Raising a lower bound a few operators at a time: 2 electrons in 3 orbitals of [CH₂=CHCH₂···H···CH₂OH]⁺ with H1 1.10 Å from C2 and 2.39 Å from C10

The reacting complex [CH₂=CHCH₂···H···CH₂OH]⁺, with H1 1.10 Å from C2 and 2.39 Å from C10, in a straight line. Bond lengths in Å: C10–O 1.41. We keep 2 electrons in 3 localized RHF/6-31G orbitals, and freeze the other 38. Filled in the mean field: 1 = σ(H1–C2). Empty: 2 = σ*(H1–C2), 3 = π*(C10–O).

Let a_p and b_p remove an up and a down electron from orbital p, and E_pq = a_p†a_q + b_p†b_q. Then H = Σ h_pq E_pq + ½ Σ (pq|rs) (E_pq E_rs − δ_qr E_ps) is defined by these rounded integrals, with h_pq = h_qp and (pq|rs) = (qp|rs) = (rs|pq). Any others are set to zero. That can drop small repulsion integrals. With that and the rounding, this H is only a model of the active space. Energies are in millihartree.
h11 = −1467, h22 = −604, h33 = −635, h12 = −20, h13 = −61, h23 = 54
(11|11) = 648, (11|22) = 616, (11|33) = 226, (22|22) = 634, (22|33) = 217, (33|33) = 562
(12|12) = 154, (13|13) = 15, (23|23) = 5
(11|12) = 20, (11|13) = 61, (11|23) = 11, (22|12) = −3, (22|13) = 56, (22|23) = 7, (33|12) = 37, (33|13) = −43, (33|23) = 17
(12|23) = 21

E₀ is the lowest energy of this finite-basis H for 2 electrons with total spin 0. ⟨H⟩ is linear in the moments γ_pq = ⟨E_pq⟩ and Γ(pq|rs) = ⟨E_pq E_rs⟩ − δ_qr γ_ps, the spin-free one- and two-electron reduced density matrices (RDMs). As H is real, we can take the state to be real, with γ_pq = γ_qp and Γ(pq|rs) = Γ(rs|pq) = Γ(qp|sr). Minimizing ⟨H⟩ over all values of the moments that meet a chosen set of necessary conditions is a semidefinite program, and gives a lower bound (the variational 2-RDM method, or bootstrap).

Our operators are the excitations E_pq, the triplet excitations M_pq = √6 b_p†a_q, the singlet pairs S_pq = b_q a_p + b_p a_q, the triplet pairs T_pq = √6 a_q a_p, the hole pairs S† and T†, and c_p = √2 a_p and c†. The square roots only clear fractions. Averaging a state over all directions of its spin leaves γ and Γ unchanged, so we always do so, for trial states too. Then γ and Γ determine the averages of our operators' products. Normal ordering gives
⟨E_pq†E_rs⟩ = δ_pr γ_qs + Γ(qp|rs)
⟨M_pq†M_rs⟩ = 3δ_pr γ_qs − Γ(qp|rs) − 2Γ(qs|rp)
⟨S_pq†S_rs⟩ = Γ(pr|qs) + Γ(ps|qr)
For holes, add 2δ_pq w_rs + 2δ_rs w_pq − δ_ps w_rq − δ_rq w_ps to each Γ(pq|rs), where w = δ − γ.

The N-representability conditions that we impose are:
- Sum rules, two for the number of electrons and one for the total spin: R = Σ γ_pp − 2, R_pq = Σ_r Γ(pq|rr) − γ_pq and V_pq = Σ_r Γ(pr|rq) − γ_pq are zero.
- Box bounds: 0 ≤ γ_pp ≤ 2, 0 ≤ Γ(pp|qq) ≤ 4, and any other γ is within ±1 and Γ within ±2.
- ⟨A†A⟩ ≥ 0 for each single operator A above.
- The square O†O has ⟨O†O⟩ ≥ 0 for every real combination O of the operators in a chosen basis, so that their moment matrix ⟨A†B⟩ is positive semidefinite. It has a block for each type of operator, and the constant 1 counts as type E. Complete blocks give the P (S, T), Q (S†, T†) and G (E, M) conditions. With only two electrons, P alone would already be exact.

This H is small enough to diagonalize, so we do that first. To make a trial state, we take the main kets of the exact lowest state, and optimize and round their amplitudes. This trial state, which we don't normalize, gives an upper bound. In its kets, pq creates the singlet pair a_p†b_q† + a_q†b_p†, and pp creates a_p†b_p†.
ψ = 200|11⟩ − 18|22⟩ − 2|33⟩ + |23⟩
Its energy is U ≈ −2299.932, and its correlation energy, counted from its first ket, is 13.9. The orbitals hold 1.98, 0.02 and 0.00 electrons. By the gap we mean U minus the lower bound, and by a gain or loss a rise or fall of the lower bound. We also solve with complete blocks beforehand, and use that bound and E₀ to judge our progress and decide when to stop.

We start with an empty basis. The bound is then −3528.

At each step we look for single operators or small groups that would rule out the current minimizer, and shortlist them, mainly by cheap estimates that use ψ. We try each candidate by solving again, and keep the one that raises the bound most per operator. Those that we show or work through are picked afterwards: the winner, and a sample that favours large gains and violations. Choices are made before rounding, and ties or very near ties are broken arbitrarily. Gains, losses and computed bounds follow from the rounded gaps, so a very small gain or loss shows as zero. Moments, matrix entries, weights and other diagnostics are each rounded from unrounded values, so they can disagree in the last digits, or show as zero when small. Numbers are computed in floating point unless they are called proved. Proved bounds are rounded outwards, and the windows between them come from the printed numbers, as do percentages. By the minimizer we mean the optimal moments, taken near their analytic centre if they aren't unique.

In tables, O combines the new operators, and perhaps some already in the basis, so that its square has a negative average at the minimizer.

Step 1. The gap is 1228. We try 22 candidates, and show 8.
The off-diagonal moments that lower the minimizer's energy most, relative to ψ, are Γ(12|12) = −2 (−0.18 in ψ; coefficient 154 in ⟨H⟩, counting every term with this moment), Γ(13|22) = −2 (0.00 in ψ; coefficient 112 in ⟨H⟩) and Γ(13|33) = 2 (0.00 in ψ; coefficient −86 in ⟨H⟩).
add | O | ⟨O†O⟩ | in ψ | gain
E13, E33 | E13 − E33 | −4.0 | <0.01 | 416
M12, M21 | M12 − 0.6 M21 | −5.0 | 1.5 | 294
M13, M22, M23 | M22 + M23 − 0.9 M13 | −40 | <0.1 | 156
M13, M23 | M13 − M23 | −12 | <0.1 | 68
M13, M33 | M13 + M33 | −12 | <0.1 | 416
M22, M23 | M22 + M23 | −18 | <0.1 | 24
S11†, S22† | S11† + 0.6 S22† | −3.4 | 1.0 | 290
c2, c3 | c2 + c3 | −2.0 | 0.01 | 130
We keep E13 and E33.

The dual solution is a certificate: it writes ⟨H⟩ as the bound plus nonnegative terms, such as weighted squares. A term's slack is its value in ψ, so the slacks add up to the gap and show where the bound, or ψ, falls short. In a tight certificate, an operator's square can therefore have a large weight only if the operator nearly annihilates ψ. A certificate's split into squares isn't unique, so squares that we quote in different places can come from different splits.

Step 2. The gap is 812. We try 22 candidates, and show 8.
Terms with most slack, taking at most one from each block: 154(2 + Γ(12|12)) has 281; 130(1 + γ23) has 130; 46(2 − Γ(12|22)) has 92.
Off the diagonal, the energy is lowered most by Γ(12|12) = −2 (−0.18 in ψ; coefficient 154 in ⟨H⟩), Γ(13|22) = −2 (0.00 in ψ; coefficient 112 in ⟨H⟩) and Γ(12|33) = −2 (0.00 in ψ; coefficient 74 in ⟨H⟩).
The minimizer has Γ(12|31) = −1 (0.00 in ψ; coefficient 0 in ⟨H⟩), γ23 = −1 (0.00 in ψ; coefficient 108 in ⟨H⟩), γ22 = 0, γ33 = 0, Γ(12|21) = 0 and Γ(13|31) = 0. For O = E12 + E13,
⟨O†O⟩ = [γ22 + Γ(12|21)] + [γ33 + Γ(13|31)] + 2[γ23 + Γ(12|31)] = 0.00 + 0.00 − 4.00 = −4.00, against 0.01 in ψ.
Adding E12 would constrain γ23 and Γ(12|33), whose box-bound terms have slack 130 + 34 = 164. It gains 84.
Other candidates:
add | O | ⟨O†O⟩ | in ψ | gain
E12, E21, E23 | E23 + 0.9 E12 + 0.8 E21 | −9.3 | 1.0 | 523
E12, E23 | E12 + E13 + E23 | −12 | <0.1 | 208
M13, M22, M23 | M22 + M23 − 0.9 M13 | −40 | <0.1 | 156
M22, M23, M33 | M23 + 0.8 M22 − 0.6 M33 | −22 | <0.1 | 48
M23, M33 | M23 − M33 | −12 | <0.1 | 32
S11, S22 | S22 + 0.6 S11 | −3.4 | 1.0 | 294
S11†, S22† | S11† + 0.6 S22† | −3.4 | 1.0 | 284
We keep E12, E21 and E23. To see why E12 and E21 go together, note that E12|22⟩ = E21|11⟩. These kets have amplitudes −18 and 200 in ψ, so they cancel in E12 + 0.09 E21. Its square averages to 0.00005 in ψ, against 0.016 for E12 alone. The new certificate has E21 in the square of E12 + 0.16 E21 + 0.1 E23 + 0.05 E33, with weight 485, and its cross terms with E21 supply all of the coefficient 154 of Γ(12|12) in ⟨H⟩.

Step 3. The gap is 288.5. We try 22 candidates, and show 10.
(a) The minimizer has Γ(22|23) = −2.00 (0.00 in ψ; coefficient 14 in ⟨H⟩), γ23 = −1 (0.00 in ψ; coefficient 108 in ⟨H⟩), γ22 = 0.02, γ33 = 0.00, Γ(22|22) = 0 and Γ(23|32) = 0. For O = E22 + E23,
⟨O†O⟩ = [γ22 + Γ(22|22)] + [γ33 + Γ(23|32)] + 2[γ23 + Γ(22|23)] = 0.02 + 0.00 − 6.00 = −5.98, against 0.03 in ψ.
Adding E22 would constrain γ23 and Γ(12|22), whose box-bound terms have slack 114 + 92 = 206. It gains 235.5.
(b) The minimizer has γ23 = −1 (0.00 in ψ; coefficient 108 in ⟨H⟩) and Γ(11|23) = 1.00 (0.00 in ψ; coefficient 22 in ⟨H⟩). For A = S12† and B = S13†,
⟨A†A⟩ = 2 − γ11 − γ22 + Γ(11|22) + Γ(12|21) = 0.05
⟨A†B⟩ = −γ23 + Γ(11|23) + Γ(12|31) = 3.00, ⟨B†B⟩ = 2 − γ11 − γ33 + Γ(11|33) + Γ(13|31) = 0.03
So O = A − B has ⟨O†O⟩ = −5.9, against 0.01 in ψ.
Adding S12† and S13† would constrain γ23, whose box-bound term has slack 114. They gain 111.3.
Gains from other candidates: E32 → 155.0; M11 and M13 → 32.1; M12 and M22 → 91.9; M12, M22 and M32 → 236.1; M22 and M23 → 110.6; M23 and M32 → 9.9; T12† and T13† → 112.3; c2 and c3 → 112.3.
We keep E22, which counts the electrons in σ*(H1–C2). The new certificate has E22 in the square of E22 − 0.5 E12 + 0.41 E23 + 0.35 E13 + …, with weight 46, and its cross terms with E22 supply 38 of the coefficient 108 of γ23 in ⟨H⟩.

Step 4. The gap is 53.0. We try 22 candidates, and show 9.
Terms with most slack: 15(2 + Γ(13|13)) has 30; 5.0(2 + Γ(23|23)) has 10; the square of E12 + 0.19 E21 + 0.08 E22 − 0.05 E23 + … with weight 347 has 7.
Off the diagonal, the energy is lowered most by Γ(13|13) = −2 (−0.02 in ψ; coefficient 15 in ⟨H⟩), Γ(12|12) = −0.35 (−0.18 in ψ; coefficient 154 in ⟨H⟩) and γ13 = 0.11 (0.00 in ψ; coefficient −122 in ⟨H⟩).
The minimizer has Γ(23|23) = −2 (0.00 in ψ; coefficient 5 in ⟨H⟩), γ22 = 0.03, γ33 = 0.01, Γ(22|33) = 0 and Γ(23|32) = 0. For O = M23 − M32,
⟨O†O⟩ = [3γ33 − 2Γ(22|33) − Γ(23|32)] + [3γ22 − 2Γ(22|33) − Γ(23|32)] + 6Γ(23|23) = 0.03 + 0.09 − 12.00 = −11.88, against 0.1 in ψ.
Adding M23 and M32 would constrain Γ(23|23), whose box-bound term has slack 10. They gain 10.0.
Other candidates:
add | O | ⟨O†O⟩ | in ψ | gain
E11 | E12 + 0.2 E11 + 0.2 E21 | −0.12 | 0.18 | 2.4
E31 | E13 + 0.6 E31 | −1.7 | 0.69 | 30.3
M13, M31 | M13 − 0.6 M31 | −5.1 | 2.1 | 29.7
S11, S22 | S22 + 0.2 S11 | −0.12 | 0.048 | 11.4
S11, S22, S33 | S33 + 0.8 S22 + 0.5 S11 | −10 | 0.7 | 51.1
S22, S33 | S22 + S33 | −8.0 | 0.04 | 10.0
S11†, S22† | S11† + 0.2 S22† | −0.12 | 0.049 | 9.5
S11†, S33† | S11† + 0.6 S33† | −3.4 | 1.4 | 29.4
We keep E31, which moves an electron from σ(H1–C2) to π*(C10–O). The new certificate has E31 in the square of E13 − 0.69 E33 − 0.48 E12 + 0.06 E31 + …, with weight 136, and its cross terms with E31 supply all of the coefficient 15 of Γ(13|13) in ⟨H⟩.

Step 5. The gap is 22.71. We try 22 candidates, and show 5.
Terms with most slack: 5.0(2 + Γ(23|23)) has 10; the square of E12 + 0.18 E21 + 0.1 E23 + 0.08 E22 + … with weight 391 has 6.
The minimizer has Γ(23|23) = −2 (0.00 in ψ; coefficient 5 in ⟨H⟩), γ11 = 1.97, γ22 = 0.03, γ33 = 0.00, Γ(11|11) = 1.94, Γ(12|12) = −0.34, Γ(13|13) = −0.08, Γ(22|22) = 0 and Γ(33|33) = 0. For O = S11† + 0.8 S22† + 0.7 S33†,
⟨O†O⟩ = [4 − 4γ11 + 2Γ(11|11)] + 0.64[4 − 4γ22 + 2Γ(22|22)] + 0.49[4 − 4γ33 + 2Γ(33|33)] + 3.2Γ(12|12) + 2.8Γ(13|13) + 2.24Γ(23|23) = 0.00 + 2.48 + 1.96 − 1.09 − 0.22 − 4.48 = −1.35, against 3.9 in ψ.
Adding S11†, S22† and S33† would constrain Γ(23|23), whose box-bound term has slack 10.0. They gain 13.86.
Other candidates:
add | O | ⟨O†O⟩ | in ψ | gain
E32 | E23 + E32 | −4.0 | 0.02 | 10.31
M23, M32 | M23 − M32 | −12 | 0.1 | 9.96
S22, S33 | S22 + S33 | −8.0 | 0.04 | 10.00
S12†, S22†, S33† | S12† − 0.8 S22† − 0.7 S33† | −0.94 | 4.5 | 1.44
We keep E32, which moves an electron from σ*(H1–C2) to π*(C10–O). Since E32 takes an electron from the nearly empty σ*(H1–C2), it nearly annihilates ψ, and its square averages to only 0.016 there. The new certificate has E32 in the square of E12 + 0.91 E32 + 0.33 E33 + 0.1 E23 + …, with weight 29, and its cross terms with E32 supply all of the coefficient 5 of Γ(23|23) in ⟨H⟩.

If a square averages to −v at the minimizer, forcing it up to zero should raise the bound by about kv²/2, where k is its stiffness. A new operator often gains more than that, since it allows other squares too. One extra solve gives the stiffness of every square: 1/k = gᵀ(∇²Φ)⁻¹g, where g is the gradient of that average with respect to the independent moments, and Φ = −μ Σ log det is the interior-point solver's barrier, summed over the blocks and scalar inequalities, at the central path's point with μ = gap/200. These estimates can be a poor guide, so we leave them out at steps where box bounds account for much of the gap, and out of a step's table, or its set of worked examples, if that has an estimate far above the gap.

Step 6. The gap is 12.40. We try 22 candidates, and show 9.
(a) The minimizer has Γ(12|12) = −0.33 (−0.18 in ψ; coefficient 154 in ⟨H⟩), Γ(11|11) = 1.941 (1.98 in ψ), γ11 = 1.970, γ22 = 0.03 and Γ(22|22) = 0. For O = S11† + 0.2 S22†,
⟨O†O⟩ = [4 − 4γ11 + 2Γ(11|11)] + 0.04[4 − 4γ22 + 2Γ(22|22)] + 0.8Γ(12|12) = 0.002 + 0.155 − 0.264 = −0.107, against 0.049 in ψ.
Adding S11† and S22† would give the enlarged matrix the lowest eigenvalue −0.11, whose eigenvector's square has stiffness 1000, which suggests a gain of 6.1. They gain 9.52.
(b) The minimizer has Γ(22|22) = 0. For O = S22 + 0.2 S11,
⟨O†O⟩ = 2Γ(22|22) + 0.08Γ(11|11) + 0.8Γ(12|12) = 0.000 + 0.155 − 0.264 = −0.109, against 0.048 in ψ.
Adding S11 and S22 would give eigenvalue −0.11 and stiffness 1000, so we expect 6.1. They gain 11.02.
(c) The minimizer has Γ(11|12) = −0.263 (0.00 in ψ; coefficient 40 in ⟨H⟩), γ12 = −0.229, γ22 = 0.028, Γ(11|22) = 0.028 and Γ(12|21) = 0.028. For O = M12 − 0.6 M11,
⟨O†O⟩ = [3γ22 − 2Γ(11|22) − Γ(12|21)] + 0.36[3γ11 − 3Γ(11|11)] − 1.2[3γ12 − 3Γ(11|12)] = 0.000 + 0.031 − 0.122 = −0.091, against 0.048 in ψ.
Adding M11 and M12 would give eigenvalue −0.065 and stiffness 410, so we expect 0.87. They gain 1.13.
Gains from other candidates: the constant → 1.25; E11 → 1.25; M12 and M21 → 11.01; M13 and M31 → 0.36; M13 and M32 → 0.35; M21 and M22 → 0.13.
We keep S11 and S22. Note that S22|22⟩ = S11|11⟩. These kets have amplitudes −18 and 200 in ψ, so they cancel in S22 + 0.09 S11. Its square averages to 0 in ψ, against 0.032 for S22 alone. The new certificate has S11 in the square of S22 + 0.09 S11, with weight 175, and its cross terms with S11 supply 66 of the coefficient 154 of Γ(12|12) in ⟨H⟩.

Step 7. The gap is 1.378. We try 23 candidates.
Terms with most slack: the square of E13 + 0.38 E32 + 0.16 E23 + 0.15 E12 + … with weight 69 has 0.95.
As a check, we then solve for each operator not yet in block E, with these gains: the constant → 0.510; E11 → 0.510.
And for each not yet in block S: S12 → 0.275; S13 → 0.024; S23 → 0.105; S33 → 0.601.
The best of these is also the best of our candidates. We keep S33, which takes a singlet pair from π*(C10–O). Note that S33|33⟩ = S11|11⟩. These kets have amplitudes −2 and 200 in ψ, so they cancel in S33 + 0.01 S11. Its square averages to 0 in ψ, against 0.00040 for S33 alone. The new certificate has S33 in the square of S33 + 0.16 S22 + 0.021 S11, with weight 136, and its cross terms with S33 supply 11 of the coefficient 15 of Γ(13|13) in ⟨H⟩.

Step 8. The gap is 0.777. We try 20 candidates, and show 7.
Terms with most slack: the square of E23 − 0.49 E32 − 0.48 E12 − 0.33 E13 + … with weight 83 has 0.60.
The minimizer has γ12 = −0.18 (0.00 in ψ; coefficient −40 in ⟨H⟩), γ11 = 1.98, γ22 = 0.018, Γ(11|22) = 0.00, Γ(12|21) = 0.00, Γ(12|22) = 0.02 and Γ(22|22) = 0.018. For O = M22 + 0.1 M21,
⟨O†O⟩ = [3γ22 − 3Γ(22|22)] + 0.01[3γ11 − 2Γ(11|22) − Γ(12|21)] + 0.2[3γ12 − 3Γ(12|22)] = 0.000 + 0.059 − 0.120 = −0.061, against 0.060 in ψ.
Adding M21 and M22 would give eigenvalue −0.059 and stiffness 700, so we expect 1.2, except that a gain can't exceed the gap. They gain 0.558.
Other candidates:
add | lowest eigenvector of the enlarged matrix | eigenvalue −v | eigenvector's square in ψ | k | kv²/2 | gain
1 | E12 + 0.1 E21 − 0.1 E13 + 0.2 + … | −0.039 | 0.037 | 1600 | 1.2 | 0.597
E11 | E12 + 0.1 E21 − 0.1 E13 + 0.1 E11 + … | −0.040 | 0.040 | 1400 | 1.1 | 0.597
M11, M21, M22 | 0.7 M22 − 0.7 M11 + 0.1 M21 | −0.11 | 0.11 | 180 | 1.1 | 0.558
M13, M22 | 0.7 M13 − 0.7 M22 | −0.0028 | 0.00045 | 7600 | 0.030 | 0.032
S12 | S12 + 0.1 S11 + 0.08 S22 + 0.05 S33 | −0.040 | 0.038 | 1600 | 1.3 | 0.637
S11†, S12† | 0.9 S12† + 0.5 S11† | −0.019 | 0.0092 | 5200 | 0.94 | 0.461
We keep S12, which takes a singlet pair from σ(H1–C2) and σ*(H1–C2). Since S12 takes an electron from the nearly empty σ*(H1–C2), it nearly annihilates ψ, and its square averages to about 0 there. The new certificate has S12 in the square of S12 − 0.06 S22 + 0.03 S33, with weight 225.

With 12 operators added, the bound is −2300.072 and the gap is 0.140. We stop here, because little is left to gain in this way.

Gains from completing one block: E → 0.024; M → 0.126; S → 0.126; S† → 0.010; T → 0.000; T† → 0.000.
Completing every block, which gives all of P, Q and G, would leave a gap of 0.014. Adding the T1 and T2 conditions as well, ⟨O†O + OO†⟩ ≥ 0 for every cubic O, would leave 0.014.

For a proof in whole numbers, we take the conditions that we chose, and leave out operators or split blocks wherever that loses little. We then search for whole numbers near their sum-of-squares certificate for 40⟨H⟩, by lattice reduction and simulated annealing. Each Gram matrix Z below is given by its lower triangle. It is positive semidefinite, since in Gaussian elimination every pivot is positive, and so Σ Z_AB ⟨A†B⟩ ≥ 0.

E12: 10789
E23: 783 4899
E33: 524 351 4634
E13: 707 106 −4099 3944
E32: 594 −474 592 −476 181
E21: 968 61 70 41 57 87
E22: 12 598 57 −15 −55 0 83
E31: −41 0 −61 52 −10 −4 0 1
Pivots: 10789, 4842, 4588, 167, 11, 0.002, 3.6, 0.06

S22: 11693
S12: −461 8753
S33: 287 238 6803
S11: 1056 5 124 97
Pivots: 11693, 8735, 6789, 0.004

Sum rules: −46002 R + 18733 R11 + 1772 R12 + 4510 R13 − 3287 R22 + 880 R23 − 9747 R33 − 5967 V11 − 192 V12 + 370 V13 − 7502 V22 − 1406 V23 + 2622 V33
Subtract the averages of all these from 40⟨H⟩. For example, these coefficients of 40⟨H⟩ split as follows:
γ12: −1600 = −20 (E) − 1580 (sum rules)
γ13: −4880 = −4880 (sum rules)
γ23: 4320 = 3794 (E) + 526 (sum rules)
Γ(12|12): 6160 = 1936 (E) + 4224 (S)
Γ(13|13): 600 = 104 (E) + 496 (S)
Γ(22|23): 560 = 1086 (E) − 526 (sum rules)
Γ(23|23): 200 = −948 (E) + 1148 (S)
Γ(23|32): 200 = 5080 (E) − 4880 (sum rules)
Γ(23|33): 1360 = 1886 (E) − 526 (sum rules)
The remainder is −92004 + 441Γ(11|22) + 54Γ(11|33) + 21600Γ(22|33) + 125Γ(33|33), which by the box bounds is at least −92004.
So E₀ ≥ −92004/40. The computed bound was −2300.072, so this shorter proof gives up 0.028.

With the trial state, we have proved −2300.100 ≤ E₀ ≤ −2299.931, a window of 0.169, or 1.2% of ψ's correlation energy. Our earlier diagonalization gave E₀ ≈ −2299.946, so the lower bound is off by 0.154 and the upper by 0.015.